Raising a lower bound with T1 and T2 operators, a few at a time: two C–H σ bonds and one Ti–C π bond of Ti(CH₂)H⁺ with its C–H3 and C–H4 bonds stretched to 1.40 Å

Ti(CH₂)H⁺, linear at the metal, with its C–H3 and C–H4 bonds stretched from 1.09 to 1.40 Å. Bond lengths in Å: Ti–C 1.87. We keep 6 electrons in 6 delocalized RHF/def2-SVP orbitals, named by their main parts, and freeze the other 24. Filled in the mean field: 1 = σ(C–H3) + σ(C–H4), 2 = σ(C–H3) − σ(C–H4), 3 = π(Ti–C). Empty: 4 = π*(Ti–C), 5 = σ*(C–H3) + σ*(C–H4), 6 = σ*(C–H3) − σ*(C–H4).

Let a_p and b_p remove an up and a down electron from orbital p, and E_pq = a_p†a_q + b_p†b_q. Then H = Σ h_pq E_pq + ½ Σ (pq|rs) (E_pq E_rs − δ_qr E_ps) is defined by these rounded integrals, with h_pq = h_qp and (pq|rs) = (qp|rs) = (rs|pq). Any others are set to zero. That can drop small repulsion integrals, apart from their mean field, which we add to h. With that and the rounding, this H is only a model of the active space. Energies are in millihartree.
h11 = −2729, h22 = −2545, h33 = −2184, h44 = −2370, h55 = −2085, h66 = −2066, h15 = −311, h26 = −269, h34 = 246
(11|11) = 535, (11|22) = 459, (11|33) = 267, (11|44) = 419, (11|55) = 496, (11|66) = 457, (22|22) = 454, (22|33) = 280, (22|44) = 395, (22|55) = 441, (22|66) = 456, (33|33) = 498, (33|44) = 401, (33|55) = 252, (33|66) = 279, (44|44) = 509, (44|55) = 391, (44|66) = 407, (55|55) = 498, (55|66) = 460, (66|66) = 486
(12|12) = 112, (13|13) = 7, (14|14) = 38, (15|15) = 117, (16|16) = 50, (23|23) = 5, (24|24) = 14, (25|25) = 67, (26|26) = 110, (34|34) = 124, (35|35) = 4, (36|36) = 4, (45|45) = 27, (46|46) = 13, (56|56) = 119
(11|15) = 92, (11|26) = 35, (11|34) = −98, (22|15) = 41, (22|26) = 44, (22|34) = −81, (33|15) = 45, (33|26) = 64, (33|34) = 89, (44|15) = 112, (44|26) = 108, (44|34) = −60, (55|15) = 58, (55|26) = 8, (55|34) = −90, (66|15) = 38, (66|26) = 45, (66|34) = −89
(12|16) = −31, (12|25) = −52, (12|56) = 103, (13|14) = −15, (13|35) = 5, (13|45) = −12, (14|35) = −11, (14|45) = 30, (15|26) = 85, (15|34) = −38, (16|25) = 54, (16|56) = −50, (23|24) = −7, (23|36) = 4, (23|46) = −6, (24|36) = −6, (24|46) = 12, (25|56) = −69, (26|34) = −30, (35|45) = −10, (36|46) = −7

E₀ is the lowest energy of this finite-basis H for N↑ = 3 up and N↓ = 3 down electrons. Write u_p = a_p†a_p and d_p = b_p†b_p for the occupations. ⟨H⟩ is linear in the moments, the expectation values of normal-ordered products, which make up the reduced density matrices (RDMs). As H is real, we can take the state to be real, so that a product and its adjoint have the same moment. We also average every state over exchanging up and down, so that ⟨d1⟩ = ⟨u1⟩ and so on. Minimizing ⟨H⟩ over all values of the moments that meet a chosen set of necessary conditions is a semidefinite program, and gives a lower bound (the variational 2-RDM method, or bootstrap).

The N-representability conditions that we impose are:
- Sum rules: ⟨(N↑ − 3)X⟩ = ⟨(N↓ − 3)X⟩ = 0, where X is 1, a_p†a_q or b_p†b_q.
- The square O†O has ⟨O†O⟩ ≥ 0 for every real combination O of the operators in a chosen basis, so that their moment matrix ⟨A†B⟩ is positive semidefinite. It has a block for each way of changing N↑ and N↓, up to exchanging them: a†a (with b†b and 1), a†b, aa, ba, a†a†, a†b†, a and a†. Complete blocks give the P (pair), Q (hole pair) and G (particle–hole) conditions.

For a cubic operator O, the three-body terms cancel in the anticommutator {O†, O} = O†O + OO†, which we take as its square. So ⟨{O†, O}⟩ ≥ 0 is one more condition on the same moments (Erdahl). Cubic operators in the basis get blocks of their own, with entries ⟨{A†, B}⟩. The blocks are a†aa (with b†ba) and b†aa, which if complete give the T2 condition, and aaa and baa, which give T1.

This H is small enough to diagonalize, so we do that first. To make a trial state, we take the main kets of the exact lowest state, and optimize and round their amplitudes. This trial state, which we don't normalize, gives an upper bound. In its kets, pq creates the singlet pair a_p†b_q† + a_q†b_p†, and pp creates a_p†b_p†.
ψ = 500|11 22 33⟩ − 119|11 22 44⟩ − 53|11 22 34⟩ − 49|11 33 66⟩ − 47|22 33 55⟩ − 32|11 33 55⟩ + 30|12 33 56⟩ − 18|22 33 66⟩ − 16|13 22 45⟩ − 15|22 33 44⟩ + 12|11 44 66⟩ + 12|22 44 55⟩ − 11|11 23 46⟩ + 10|15 22 44⟩ + 10|33 55 66⟩ − 8|12 44 56⟩ − 8|15 22 33⟩ + 7|11 26 44⟩ + 7|11 44 55⟩ − 6|11 26 33⟩ + 6|22 34 55⟩ + 5|11 26 34⟩ + 5|11 34 66⟩ + 5|15 22 34⟩ + 5|22 44 66⟩ − 4|11 33 44⟩ − 4|15 26 33⟩ + 3|11 34 55⟩ − 3|12 34 56⟩ − 3|44 55 66⟩ + 2|13 45 66⟩ + 2|15 33 66⟩ − 2|15 44 66⟩ + 2|22 34 66⟩ + 2|23 46 55⟩ − |13 25 46⟩ − |15 34 66⟩ − |26 34 55⟩
Its energy is U ≈ −9737.348, and its correlation energy, counted from its first ket, is 84. The orbitals hold 1.96, 1.95, 1.86, 0.14, 0.05 and 0.04 electrons. By the gap we mean U minus the lower bound, and by a gain or loss a rise or fall of the lower bound. We also use E₀ to judge our progress and decide when to stop.

We start with every linear and quadratic operator in the basis. The bound is then −9745.07.

At each step we look for single operators or small groups that would rule out the current minimizer, and shortlist them, mainly by cheap estimates that use ψ. We try each candidate by solving again, and keep the one that raises the bound most per operator. Those that we show or work through are picked afterwards: the winner, and a sample that favours large gains and violations. Choices are made before rounding, and ties or very near ties are broken arbitrarily. Gains, losses and computed bounds follow from the rounded gaps, so a very small gain or loss shows as zero. Moments, matrix entries, weights and other diagnostics are each rounded from unrounded values, so they can disagree in the last digits, or show as zero when small. Numbers are computed in floating point unless they are called proved. Proved bounds are rounded outwards, and the windows between them come from the printed numbers, as do percentages. By the minimizer we mean the optimal moments, taken near their analytic centre if they aren't unique.

The dual solution is a certificate: it writes ⟨H⟩ as the bound plus nonnegative terms, such as weighted squares. A term's slack is its value in ψ, so the slacks add up to the gap and show where the bound, or ψ, falls short. In a tight certificate, an operator's square can therefore have a large weight only if the operator nearly annihilates ψ. A certificate's split into squares isn't unique, so squares that we quote in different places can come from different splits.

Step 1. The gap is 7.72. We try 16 candidates, and show 9.
Slack in each block or other part of the certificate, leaving out any that rounds to zero: a†a 4.7, a†b 0.7, aa 0.1, ba 1.1, a†a† 0.2, a†b† 0.9.
Terms with most slack, taking at most one from each block: the square of a4†a5 + b4†b5 + 0.77 a1†a3 + 0.77 b1†b3 + … with weight 24 has 1.1; the square of b4a4 + 0.35 b5a5 + 0.21 b3a3 + 0.19 b5a1 + … with weight 155 has 0.41.
(a) The minimizer has ⟨u4⟩ = 0.075 (0.068 in ψ) and ⟨u6⟩ = 0.0240 (0.0206 in ψ). For A = a6a4a3,
⟨{A†, A}⟩ = 1 − ⟨u3⟩ − ⟨u4⟩ − ⟨u6⟩ + ⟨u3u4⟩ + ⟨u3u6⟩ + ⟨u4u6⟩ = −0.00024
So O = A has ⟨{O†, O}⟩ = −0.00024, against 0.00092 in ψ.
Adding a6a4a3 gains 0.00.
(b) The minimizer has ⟨u4⟩ = 0.075 (0.068 in ψ) and ⟨a1†b1†b4a4⟩ = −0.07 (−0.03 in ψ; coefficient 76 in ⟨H⟩, counting every term with this moment). For A = b4a4a3 and B = b1a3a1,
⟨{A†, A}⟩ = 1 − ⟨u3⟩ − 2⟨u4⟩ + ⟨u3u4⟩ + ⟨u3d4⟩ + ⟨u4d4⟩ = 0.0019
⟨{A†, B}⟩ = −⟨a1†b1†b4a4⟩ = 0.069, ⟨{B†, B}⟩ = 1 − 2⟨u1⟩ − ⟨u3⟩ + ⟨u1u3⟩ + ⟨u1d1⟩ + ⟨u1d3⟩ = 0.91
So O = A − 0.1B has ⟨{O†, O}⟩ = −0.0028, against 0.0046 in ψ.
Adding b1a3a1 and b4a4a3 gains 0.54, though neither helps alone.
(c) The minimizer has ⟨u4⟩ = 0.075 (0.068 in ψ) and ⟨u1u3⟩ = 0.907 (0.912 in ψ). For A = a4a3a1,
⟨{A†, A}⟩ = 1 − ⟨u1⟩ − ⟨u3⟩ − ⟨u4⟩ + ⟨u1u3⟩ + ⟨u1u4⟩ + ⟨u3u4⟩ = −0.0025
So O = A has ⟨{O†, O}⟩ = −0.0025, against 0.00050 in ψ.
Adding a4a3a1 gains 0.10.
Gains from other candidates: a5†a4a3 and b1†b3a3 → 0.21; b5†a4a3 → 0.02; a5a2a1 → 0.00; a6a5a2 → 0.10; b1a3a1, b6a4a2 and b4a4a3 → 0.60; b1a4a3 → 0.02.
We keep b1a3a1 and b4a4a3. To see why b4a4a3 and b1a3a1 go together, note that b4a4a3|22 33 44⟩ = −b1a3a1|11 22 33⟩. These kets have amplitudes −15 and 500 in ψ, so they cancel in b4a4a3 − 0.03 b1a3a1. Its square averages to 0.000079 in ψ, against 0.00085 for b4a4a3 alone. The new certificate has b1a3a1 in the square of b4a4a3 − 0.06 b1a3a1, with weight 284, and its cross terms with b1a3a1 supply 32 of the coefficient 76 of ⟨a1†b1†b4a4⟩ in ⟨H⟩.

In tables, O combines the new operators, and perhaps some already in the basis, so that its square has a negative average at the minimizer.

Step 2. The gap is 7.18. We try 48 candidates, and show 9.
The off-diagonal moments that lower the minimizer's energy most, relative to ψ, are ⟨d4a1†a5⟩ = −0.014 (−0.008 in ψ; coefficient 448 in ⟨H⟩), ⟨a2†b2†b6a6⟩ = −0.109 (−0.096 in ψ; coefficient 220 in ⟨H⟩), ⟨a1†b3†b4a5⟩ = 0.053 (0.037 in ψ; coefficient −152 in ⟨H⟩) and ⟨a1†b1†b5a5⟩ = −0.102 (−0.092 in ψ; coefficient 234 in ⟨H⟩).
The minimizer has ⟨u4⟩ = 0.074 (0.068 in ψ) and ⟨u3d3⟩ = 0.910 (0.918 in ψ). For A = b3a4a3, B = b4a4a3 and C = b1a3a1,
⟨{A†, A}⟩ = 1 − 2⟨u3⟩ − ⟨u4⟩ + ⟨u3u4⟩ + ⟨u3d3⟩ + ⟨u3d4⟩ = −0.0003
⟨{A†, B}⟩ = −⟨a3†a4⟩ + ⟨d3a3†a4⟩ + ⟨d4a3†a4⟩ = −0.0007, ⟨{B†, B}⟩ = 1 − ⟨u3⟩ − 2⟨u4⟩ + ⟨u3u4⟩ + ⟨u3d4⟩ + ⟨u4d4⟩ = 0.0030
⟨{A†, C}⟩ = −⟨a1†b1†b4a3⟩ = 0.006, ⟨{B†, C}⟩ = −⟨a1†b1†b4a4⟩ = 0.052, ⟨{C†, C}⟩ = 1 − 2⟨u1⟩ − ⟨u3⟩ + ⟨u1u3⟩ + ⟨u1d1⟩ + ⟨u1d3⟩ = 0.91
So O = A + 0.9B − 0.06C has ⟨{O†, O}⟩ = −0.0022, against 0.0016 in ψ.
Adding b3a4a3 gains 0.15.
Other candidates:
add | O | ⟨{O†, O}⟩ | in ψ | gain
b2†a2a1 | b2†a2a1 | −0.00019 | 0.0019 | 0.00
b4†a4a3, b5†a4a1, b6†a4a2 | b4†a4a3 + 0.2 b5†a4a1 + 0.1 b6†a4a2 | −0.0045 | 0.00093 | 0.37
a4a3a1 | a4a3a1 | −0.0020 | 0.00050 | 0.06
a6a5a2 | a6a5a2 | −0.0020 | 0.00050 | 0.06
b3a3a1, b4a3a1, b1a4a3 | b4a3a1 − 0.5 b1a4a3 + 0.1 b3a3a1 | −0.0052 | 0.0014 | 0.11
b1a4a1, b3a4a3 | b3a4a3 − 0.2 b1a4a1 | −0.0022 | 0.0012 | 0.32
b4a5a1, b4a6a2 | b4a5a1 + 0.5 b4a6a2 − 0.05 b1a3a1 | −0.0035 | 0.0022 | 0.38
b2a6a5 | b2a6a5 | −0.0015 | 0.0015 | 0.01
We keep b4a5a1 and b4a6a2. Since b4a6a2 takes an electron from the nearly empty orbital 6, and its adjoint puts an electron into the nearly full σ(C–H3) − σ(C–H4), both nearly annihilate ψ, and its square averages to only 0.0081 there. The new certificate has b4a6a2 in the square of b4a5a1 + 0.89 b4a4a3 + 0.79 b4a6a2 − 0.09 b1a3a1, with weight 88, and its cross terms with b4a6a2 supply 138 of the coefficient 196 of ⟨a1†a5†a6a2⟩ in ⟨H⟩.

Step 3. The gap is 6.80. We try 30 candidates, and show 8.
The minimizer has ⟨u4⟩ = 0.074 (0.068 in ψ). For A = b4a4a3, B = b1a3a1 and C = b2a4a2,
⟨{A†, A}⟩ = 1 − ⟨u3⟩ − 2⟨u4⟩ + ⟨u3u4⟩ + ⟨u3d4⟩ + ⟨u4d4⟩ = 0.00265
⟨{A†, B}⟩ = −⟨a1†b1†b4a4⟩ = 0.0489, ⟨{B†, B}⟩ = 1 − 2⟨u1⟩ − ⟨u3⟩ + ⟨u1u3⟩ + ⟨u1d1⟩ + ⟨u1d3⟩ = 0.904
⟨{A†, C}⟩ = ⟨a2†b2†b4a3⟩ = −0.0034, ⟨{B†, C}⟩ = 0, ⟨{C†, C}⟩ = 1 − 2⟨u2⟩ − ⟨u4⟩ + ⟨u2u4⟩ + ⟨u2d2⟩ + ⟨u2d4⟩ = 0.08
So O = A − 0.05B + 0.04C has ⟨{O†, O}⟩ = −0.00012, against 0.00053 in ψ.
Adding b2a4a2 gains 0.05.
Other candidates:
add | O | ⟨{O†, O}⟩ | in ψ | gain
b2†a2a1 | b2†a2a1 | −0.00094 | 0.0019 | 0.00
a4a3a1 | a4a3a1 | −0.00070 | 0.00050 | 0.00
a6a4a1, a5a4a2 | a6a4a1 + 0.9 a5a4a2 | −0.0018 | 0.0017 | 0.23
b2a3a2 | b4a4a3 − 0.05 b1a3a1 − 0.04 b2a3a2 | −0.0015 | 0.0014 | 0.29
b6a6a3 | b4a5a1 + b4a6a2 − 0.2 b6a6a3 − 0.04 b1a3a1 | −0.0018 | 0.0025 | 0.26
b1a5a4 | b4a5a1 + 0.6 b4a6a2 + 0.6 b1a5a4 − 0.04 b1a3a1 | −0.0027 | 0.0038 | 0.12
b2a6a5 | b2a6a5 | −0.0012 | 0.0015 | 0.01
We keep b2a3a2, which takes three electrons from σ(C–H3) − σ(C–H4) and π(Ti–C). The new certificate has b2a3a2 in the square of b4a5a1 + 0.92 b4a6a2 + 0.85 b4a4a3 − 0.04 b2a3a2 + …, with weight 130, and its cross terms with b2a3a2 supply 8.4 of the coefficient 28 of ⟨a2†b2†b4a4⟩ in ⟨H⟩.

Step 4. The gap is 6.51. We try 29 candidates, and show 9.
The minimizer has ⟨u4⟩ = 0.075 (0.068 in ψ). For A = b4a4a3, B = b6a4a2, C = b1a3a1 and D = b2a3a2,
⟨{A†, A}⟩ = 1 − ⟨u3⟩ − 2⟨u4⟩ + ⟨u3u4⟩ + ⟨u3d4⟩ + ⟨u4d4⟩ = 0.00289
⟨{A†, B}⟩ = ⟨a2†b6†b4a3⟩ = −0.0023, ⟨{B†, B}⟩ = 1 − ⟨u2⟩ − ⟨u4⟩ − ⟨u6⟩ + ⟨u2u4⟩ + ⟨u2d6⟩ + ⟨u4d6⟩ = 0.0055
⟨{A†, C}⟩ = −⟨a1†b1†b4a4⟩ = 0.0500, ⟨{B†, C}⟩ = 0, ⟨{C†, C}⟩ = 1 − 2⟨u1⟩ − ⟨u3⟩ + ⟨u1u3⟩ + ⟨u1d1⟩ + ⟨u1d3⟩ = 0.90
⟨{A†, D}⟩ = −⟨a2†b2†b4a4⟩ = 0.011, ⟨{B†, D}⟩ = ⟨a2†b3†b4a6⟩ = 0.025, ⟨{C†, D}⟩ = ⟨a1†b1†b2a2⟩ = 0.01, ⟨{D†, D}⟩ = 1 − 2⟨u2⟩ − ⟨u3⟩ + ⟨u2u3⟩ + ⟨u2d2⟩ + ⟨u2d3⟩ = 0.90
So O = A + 0.4B − 0.05C − 0.02D has ⟨{O†, O}⟩ = −0.0013, against 0.0019 in ψ.
Adding b6a4a2 gains 0.20.
Other candidates:
add | O | ⟨{O†, O}⟩ | in ψ | gain
b1†a5a3, b4†a4a3, b5†a4a1, b5†a5a3, b6†a6a3 | b5†a5a3 + 0.9 b6†a6a3 − 0.6 b4†a4a3 − 0.4 b5†a4a1 + 0.3 b1†a5a3 | −0.016 | 0.0064 | 0.43
b5†a4a3 | b5†a4a3 | −0.0013 | 0.0013 | 0.02
a6a3a1, a5a3a2 | a6a3a1 + a5a3a2 | −0.0027 | 0.0018 | 0.36
b1a4a1, b5a4a1, b6a4a2, b3a4a3, b5a5a3 | b5a4a1 − 0.7 b3a4a3 + 0.5 b6a4a2 + 0.3 b1a4a1 − 0.3 b5a5a3 | −0.011 | 0.0038 | 1.63
b5a5a3 | b4a5a1 + 0.7 b4a6a2 − 0.6 b4a4a3 − 0.2 b5a5a3 | −0.0018 | 0.0011 | 0.23
b6a6a3 | b4a6a2 + 0.9 b4a5a1 − 0.2 b6a6a3 − 0.04 b1a3a1 | −0.00090 | 0.0026 | 0.18
b1a5a4 | b4a5a1 + 0.8 b1a5a4 + 0.6 b4a6a2 − 0.05 b1a3a1 | −0.0030 | 0.0058 | 0.12
b2a6a4 | b4a5a1 + 0.9 b4a6a2 − 0.2 b2a6a4 − 0.05 b1a3a1 − 0.03 b2a3a2 | −0.00029 | 0.0023 | 0.02
We keep b1a4a1, b5a4a1, b6a4a2, b3a4a3 and b5a5a3.

Step 5. The gap is 4.88. We try 21 candidates, and show 11.
Terms with most slack: the square of a5†a6 + b5†b6 + 0.99 a1†a2 + 0.99 b1†b2 + … with weight 100 has 0.7; the square of b4a5a1 + 0.95 b5a4a1 + 0.84 b4a6a2 + 0.77 b6a4a2 + … with weight 117 has 0.6; the square of a5a2 + 0.91 a6a1 + 0.07 a6a5 + … with weight 117 has 0.35.
(a) The minimizer has ⟨u4⟩ = 0.074 (0.068 in ψ) and ⟨u6⟩ = 0.0239 (0.0206 in ψ). For A = b4a5a1, B = b4a6a2, C = b6a6a3 and D = b5a5a3,
⟨{A†, A}⟩ = 1 − ⟨u1⟩ − ⟨u4⟩ − ⟨u5⟩ + ⟨u1u5⟩ + ⟨u1d4⟩ + ⟨u4d5⟩ = 0.00713
⟨{A†, B}⟩ = ⟨a1†a5†a6a2⟩ = −0.00541, ⟨{B†, B}⟩ = 1 − ⟨u2⟩ − ⟨u4⟩ − ⟨u6⟩ + ⟨u2u6⟩ + ⟨u2d4⟩ + ⟨u4d6⟩ = 0.00730
⟨{A†, C}⟩ = 0, ⟨{B†, C}⟩ = ⟨a2†b4†b6a3⟩ = 0.01407, ⟨{C†, C}⟩ = 1 − ⟨u3⟩ − 2⟨u6⟩ + ⟨u3u6⟩ + ⟨u3d6⟩ + ⟨u6d6⟩ = 0.0762
⟨{A†, D}⟩ = ⟨a1†b4†b5a3⟩ = 0.0126, ⟨{B†, D}⟩ = 0, ⟨{C†, D}⟩ = ⟨a5†b5†b6a6⟩ = 0.0114, ⟨{D†, D}⟩ = 1 − ⟨u3⟩ − 2⟨u5⟩ + ⟨u3u5⟩ + ⟨u3d5⟩ + ⟨u5d5⟩ = 0.073
So O = A + B − 0.2C − 0.14D has ⟨{O†, O}⟩ = −0.00043, against 0.0018 in ψ.
Adding b6a6a3 gains 0.25.
(b) The minimizer has ⟨u4⟩ = 0.074 (0.068 in ψ) and ⟨u6⟩ = 0.0239 (0.0206 in ψ). For A = a6a4a3,
⟨{A†, A}⟩ = 1 − ⟨u3⟩ − ⟨u4⟩ − ⟨u6⟩ + ⟨u3u4⟩ + ⟨u3u6⟩ + ⟨u4u6⟩ = −0.0014
So O = A has ⟨{O†, O}⟩ = −0.0014, against 0.00092 in ψ.
Adding a6a4a3 gains 0.03.
(c) The minimizer has ⟨u4⟩ = 0.074 (0.068 in ψ) and ⟨u6⟩ = 0.0239 (0.0206 in ψ). For A = a6a4a1 and B = a5a4a2,
⟨{A†, A}⟩ = 1 − ⟨u1⟩ − ⟨u4⟩ − ⟨u6⟩ + ⟨u1u4⟩ + ⟨u1u6⟩ + ⟨u4u6⟩ = 0.0128
⟨{A†, B}⟩ = ⟨a1†a6†a5a2⟩ = −0.0153, ⟨{B†, B}⟩ = 1 − ⟨u2⟩ − ⟨u4⟩ − ⟨u5⟩ + ⟨u2u4⟩ + ⟨u2u5⟩ + ⟨u4u5⟩ = 0.0160
So O = A + 0.9B has ⟨{O†, O}⟩ = −0.0018, against 0.0017 in ψ.
Adding a6a4a1 and a5a4a2 gains 0.15, though neither helps alone.
Gains from other candidates: b2†a2a1 → 0.01; a5a2a1 → 0.03; b5a3a1 → 0.03; b5a6a1, b5a5a2 and b6a6a2 → 0.26; b6a3a2 → 0.05; b2a4a2 → 0.06; b1a5a3 → 0.08; b1a5a4 → 0.09.
We keep b6a6a3.

Step 6. The gap is 4.63. We try 38 candidates, and show 8.
Off the diagonal, the energy is lowered most by ⟨a3†a4⟩ = −0.0765 (−0.0737 in ψ; coefficient 984 in ⟨H⟩), ⟨d4a1†a5⟩ = −0.013 (−0.008 in ψ; coefficient 448 in ⟨H⟩) and ⟨a1†b3†b4a5⟩ = 0.052 (0.037 in ψ; coefficient −152 in ⟨H⟩).
add | O | ⟨{O†, O}⟩ | in ψ | gain
b5†a6a4, b6†a5a4 | b5†a6a4 + 0.5 b6†a5a4 | −0.0034 | 0.0065 | 0.07
a4a2a1, a6a3a1, a5a3a2 | a5a3a2 + 0.6 a6a3a1 + 0.2 a4a2a1 | −0.0038 | 0.0035 | 0.35
a5a2a1 | a5a2a1 | −0.0016 | 0.00092 | 0.03
a6a3a1, a5a3a2 | a5a3a2 + 0.8 a6a3a1 | −0.0023 | 0.0020 | 0.21
a6a4a1, a5a4a2 | a6a4a1 + 0.8 a5a4a2 | −0.0023 | 0.0020 | 0.21
a6a4a3 | a6a4a3 | −0.0016 | 0.00092 | 0.03
b2a4a2 | b5a4a1 + 0.8 b6a4a2 − 0.25 b5a5a3 + 0.23 b1a4a1 − 0.07 b6a6a3 + 0.05 b2a4a2 | −0.00012 | 0.0023 | 0.07
b1a5a4 | b4a5a1 + 0.8 b4a6a2 + 0.5 b1a5a4 − 0.1 b5a5a3 − 0.1 b6a6a3 | −0.0011 | 0.0021 | 0.09
We keep a4a2a1, a6a3a1 and a5a3a2.

Step 7. The gap is 4.28. We try 44 candidates, and show 5.
Gains from some candidates: b1†a5a2 and b2†a6a2 → 0.04; b5†a5a1, b6†a6a1 and b6†a5a2 → 0.06; a5a2a1 → 0.04; a6a4a3 → 0.04; b1a5a3 → 0.10.
A larger group can help where its members can't. So when progress is slow, we may also add many of a block's operators at once, and repeatedly drop those that the certificate needs least. Of the groups along the way that are small enough for one step (never over 14) and keep over 15% of the gain that the pruning starts with, we take the one that gains most per operator. Blocks that are hardly violated or lack fewer than four operators are left out. A dash means that the operators added gain too little to be worth pruning, or that pruning left no such group. In blocks a†aa, b†aa and baa the pruning starts from only 64 of the missing operators.
block | lowest eigenvalue if complete | missing operators | gain from all | group left by pruning | its gain | per operator
a†aa | −0.0089 | 306 | 3.85 | a1†a4a3, u2a1, u3a1, u4a1, d1a1, b1†b4a3, d5a1, b6†b5a2 | 0.08 | 0.010
b†aa | −0.0052 | 90 | 2.16 | b1†a5a1, b1†a6a2, b2†a6a1, b2†a5a2, b3†a5a4, b4†a4a1, b4†a5a3, b4†a5a4, b5†a5a1, b5†a6a2, b6†a6a1, b6†a5a2 | 0.82 | 0.068
aaa | −0.0023 | 17 | 0.16 | – | – | –
baa | −0.0052 | 79 | 2.51 | b2a5a1, b1a6a1, b2a4a2, b1a5a3, b2a6a3 | 0.47 | 0.094
We keep b1a5a3.

Step 8. The gap is 4.18. We try 43 candidates, and show 7.
Slack by part: a†a 2.28, a†b 0.33, aa 0.06, ba 0.40, a†a† 0.07, a†b† 0.22, aaa 0.33, baa 0.49.
Gains from some candidates: b1†b5a2 and b2†b6a2 → 0.02; b5†a6a1, b5†a5a2 and b6†a5a1 → 0.15; b5†a6a1 and b6†a5a1 → 0.06; a6a4a3 → 0.06; b6a3a2 → 0.01; b1a5a4 → 0.08; b5a5a4 → 0.06.
We again add many operators at once and prune them. In blocks a†aa, b†aa and baa the pruning starts from only 64 of the missing operators.
block | lowest eigenvalue if complete | missing operators | gain from all | group left by pruning | its gain | per operator
a†aa | −0.0088 | 306 | 3.75 | u1a4, u2a1, u2a4, u5a1, a6†a5a2, b1†b3a1, b1†b4a1, d1a4, d2a1, b2†b3a2, d2a4, d3a1, d4a1 | 0.14 | 0.011
b†aa | −0.0049 | 90 | 2.07 | b1†a5a1, b2†a6a1, b2†a5a2, b4†a5a3, b5†a5a1, b5†a6a2, b6†a6a1, b6†a5a2 | 0.42 | 0.053
aaa | −0.0026 | 17 | 0.19 | a5a2a1, a6a4a1, a5a4a2 | 0.10 | 0.033
baa | −0.0049 | 78 | 2.41 | b2a5a1, b1a6a1, b2a4a2, b2a6a3 | 0.37 | 0.093
We keep b2a5a1, b1a6a1, b2a4a2 and b2a6a3.

Step 9. The gap is 3.81. We try 48 candidates, and show 12.
(a) The minimizer has ⟨u4⟩ = 0.073 (0.068 in ψ) and ⟨u2d3⟩ = 0.908 (0.912 in ψ). For A = b2a5a1, B = b2a4a3 and C = b1a6a1,
⟨{A†, A}⟩ = 1 − ⟨u1⟩ − ⟨u2⟩ − ⟨u5⟩ + ⟨u1u5⟩ + ⟨u1d2⟩ + ⟨u2d5⟩ = 0.0081
⟨{A†, B}⟩ = ⟨a1†a5†a4a3⟩ = 0.0017, ⟨{B†, B}⟩ = 1 − ⟨u2⟩ − ⟨u3⟩ − ⟨u4⟩ + ⟨u2d3⟩ + ⟨u2d4⟩ + ⟨u3u4⟩ = 0.0012
⟨{A†, C}⟩ = ⟨a1†b6†b5a2⟩ = −0.0133, ⟨{B†, C}⟩ = 0, ⟨{C†, C}⟩ = 1 − 2⟨u1⟩ − ⟨u6⟩ + ⟨u1u6⟩ + ⟨u1d1⟩ + ⟨u1d6⟩ = 0.0217
So O = A − 0.8B + 0.6C has ⟨{O†, O}⟩ = −0.0020, against 0.0014 in ψ.
Adding b2a4a3 gains 0.08.
(b) The minimizer has ⟨u1d1⟩ = 0.963 (0.967 in ψ) and ⟨a1†b6†b5a2⟩ = −0.0133 (−0.0117 in ψ; coefficient 412 in ⟨H⟩). For A = b1a6a1, B = b1a5a2 and C = b2a5a1,
⟨{A†, A}⟩ = 1 − 2⟨u1⟩ − ⟨u6⟩ + ⟨u1u6⟩ + ⟨u1d1⟩ + ⟨u1d6⟩ = 0.0217
⟨{A†, B}⟩ = ⟨a1†a6†a5a2⟩ = −0.0145, ⟨{B†, B}⟩ = 1 − ⟨u1⟩ − ⟨u2⟩ − ⟨u5⟩ + ⟨u1d2⟩ + ⟨u1d5⟩ + ⟨u2u5⟩ = 0.0092
⟨{A†, C}⟩ = ⟨a1†b6†b5a2⟩ = −0.0133, ⟨{B†, C}⟩ = ⟨a1†b2†b1a2⟩ = 0.0064, ⟨{C†, C}⟩ = 1 − ⟨u1⟩ − ⟨u2⟩ − ⟨u5⟩ + ⟨u1u5⟩ + ⟨u1d2⟩ + ⟨u2d5⟩ = 0.0081
So O = A + 0.9B + 0.8C has ⟨{O†, O}⟩ = −0.0038, against 0.0012 in ψ.
Adding b1a5a2 gains 0.06.
Gains from other candidates: b5†a6a2, b6†a6a1 and b6†a5a2 → 0.08; a6a5a3 → 0.04; b5a3a1 → 0.01; b6a5a1 → 0.02; b5a5a2 → 0.01; b2a6a2 → 0.00; b1a5a4 → 0.07; b2a6a4 → 0.04; b3a6a4 → 0.04; b4a6a4 → 0.05.
We keep b2a4a3, which takes three electrons from σ(C–H3) − σ(C–H4), π(Ti–C) and π*(Ti–C). Since b2a4a3 takes an electron from the nearly empty π*(Ti–C), and its adjoint puts an electron into the nearly full σ(C–H3) − σ(C–H4), both nearly annihilate ψ, and its square averages to only 0.0026 there. The new certificate has b2a4a3 in the square of b2a5a1 + 0.62 b1a6a1 − 0.54 b2a4a3, with weight 86.

Step 10. The gap is 3.73. We try 48 candidates, and show 7.
add | O | ⟨{O†, O}⟩ | in ψ | gain
b1†a5a2, b2†a5a1 | b2†a5a1 + 0.5 b1†a5a2 | −0.0011 | 0.0026 | 0.00
b1†a6a2, b2†a6a1, b2†a5a2 | b1†a6a2 + 0.7 b2†a6a1 + 0.5 b2†a5a2 | −0.0031 | 0.0026 | 0.05
a6a5a3 | a6a3a1 + a5a3a2 + 0.1 a6a5a3 | −0.00048 | 0.0022 | 0.04
b1a5a2 | b1a6a1 + 0.8 b2a5a1 + 0.8 b1a5a2 | −0.0026 | 0.00093 | 0.05
b3a6a2 | b4a6a2 + 0.9 b4a5a1 + 0.5 b3a6a2 − 0.1 b5a5a3 − 0.1 b6a6a3 | −0.00067 | 0.0024 | 0.04
b4a6a3 | b2a5a1 + 0.7 b1a6a1 − 0.33 b2a4a3 + 0.15 b4a6a3 | −0.00019 | 0.0011 | 0.01
b1a5a4 | b4a5a1 + 0.9 b1a5a4 + 0.7 b4a6a2 − 0.6 b1a5a3 − 0.4 b2a6a3 | −0.0026 | 0.0068 | 0.08
We keep b1a5a4.

Step 11, showing only what we keep:
step | gap | add | O | ⟨{O†, O}⟩ | in ψ | gain
11 | 3.65 | b2a6a4 | b4a4a3 + 0.6 b2a6a4 + 0.5 b1a5a4 − 0.03 b1a3a1 | −0.0018 | 0.00085 | 0.16

Step 12. The gap is 3.49. We try 48 candidates, and show 7.
Terms with most slack: the square of a5†a6 + b5†b6 + 0.99 a1†a2 + 0.99 b1†b2 + … with weight 94 has 0.6; the square of a5a3a2 + 0.9 a6a3a1 + 0.06 a4a2a1 with weight 162 has 0.26; the square of b4a5a1 + 0.92 b4a6a2 + 0.92 b5a4a1 − 0.88 b4a4a3 + … with weight 91 has 0.21.
Gains from some candidates: b4†a5a3, b5†a6a2, b6†a6a1 and b6†a5a2 → 0.19; b5†a6a1, b5†a5a2 and b6†a5a1 → 0.06; b5†a6a2, b6†a6a1 and b6†a5a2 → 0.11; a3a2a1 → 0.02; a6a5a3 → 0.03; b1a5a2 → 0.04; b3a6a2 → 0.04.
We again add many operators at once and prune them. In blocks a†aa, b†aa and baa the pruning starts from only 64 of the missing operators.
block | lowest eigenvalue if complete | missing operators | gain from all | group left by pruning | its gain | per operator
a†aa | −0.0050 | 306 | 3.06 | u1a5, u2a1, a2†a6a1, u2a5, u3a1, u5a1, a6†a5a2, d1a1, b1†b2a2, b1†b4a3, d2a1, d3a1, d3a5, d4a1 | 0.07 | 0.005
b†aa | −0.0030 | 90 | 1.48 | b4†a5a3, b5†a6a2, b6†a6a1, b6†a5a2 | 0.19 | 0.048
aaa | −0.00031 | 17 | 0.06 | – | – | –
baa | −0.0030 | 71 | 1.72 | b2a2a1, b3a5a1, b5a5a1, b1a5a2, b3a6a2, b4a6a4 | 0.47 | 0.078
We keep b2a2a1, b3a5a1, b5a5a1, b1a5a2, b3a6a2 and b4a6a4.

Steps 13 to 20, showing only what we keep:
step | gap | add | O | ⟨{O†, O}⟩ | in ψ | gain
13 | 3.02 | b2a6a2 | b2a6a2 − 0.4 b1a6a1 | −0.0015 | 0.00094 | 0.10
14 | 2.922 | b6a6a1 | b5a5a1 − 0.2 b6a6a1 + 0.04 b2a2a1 | −0.00082 | 0.0013 | 0.088
15 | 2.834 | b6a5a1, b5a6a1, b5a5a2 | b5a5a2 + 0.8 b5a6a1 + 0.6 b6a5a1 | −0.0017 | 0.0010 | 0.203
16 | 2.631 | b5a6a5 | b2a6a2 + 0.07 b5a6a5 | −0.00056 | 0.0013 | 0.103
17 | 2.528 | b5a2a1 | b5a6a1 − 0.7 b5a2a1 + 0.7 b5a5a2 + 0.2 b1a6a1 | −0.0016 | 0.0025 | 0.058
18 | 2.470 | b6a6a2 | b2a6a2 − b6a6a2 + 0.9 b5a5a2 + 0.6 b5a6a1 + 0.06 b5a6a5 | −0.0019 | 0.0022 | 0.060
19 | 2.410 | b5a4a3 | b5a5a1 − 0.4 b5a4a3 − 0.2 b6a6a1 + 0.04 b2a2a1 | −0.00055 | 0.00094 | 0.053
20 | 2.357 | b4a6a3 | b5a6a1 + 0.7 b5a5a2 − 0.5 b4a6a3 + 0.06 b4a6a4 | −0.00070 | 0.0014 | 0.053

At steps 1, 6, 9, 13 and 19 we also tried adding many operators at once and pruning them, but got no better small group. With 38 operators added, the bound is −9739.652 and the gap is 2.304. We stop here, after trying two more steps and undoing them, because they gain little per operator. The first one's best candidate, b3a3a1, would gain only 0.027. Adding many operators at once and pruning them gives no better small group.

Gains from completing one block: a†aa → 1.879; b†aa → 0.710; aaa → 0.020; baa → 0.534.
Completing every cubic block would leave a gap of 0.423.

The sum-of-squares certificate for the conditions that we chose, rounded to rational numbers and verified in exact arithmetic, proves E₀ ≥ −9739.652. These are some of its main squares:
weight | operator | slack
272 | b1a6a1 + 0.82 b2a5a1 + 0.76 b1a5a2 − 0.22 b5a5a2 + … | 0.06
210 | b4a4a3 + 0.43 b3a4a3 − 0.22 b5a4a1 − 0.21 b6a4a2 + … | 0.11
163 | b4a5a1 + 0.79 b4a6a2 + 0.6 b5a4a1 + 0.56 b6a4a2 + … | 0.13
147 | b2a6a2 − 0.49 b5a6a1 + 0.48 b2a5a1 − 0.45 b5a5a2 + … | 0.09
84 | b3a6a2 + 0.97 b3a5a1 + 0.72 b2a6a3 + 0.67 b1a5a3 + … | 0.10
69 | b5a6a1 + 0.99 b5a5a2 − 0.32 b6a6a2 − 0.26 b4a6a3 + … | 0.08

With the trial state, we have proved −9739.652 ≤ E₀ ≤ −9737.347, a window of 2.305, or 2.7% of ψ's correlation energy. Our earlier diagonalization gave E₀ ≈ −9737.524, so the lower bound is off by 2.128 and the upper by 0.177.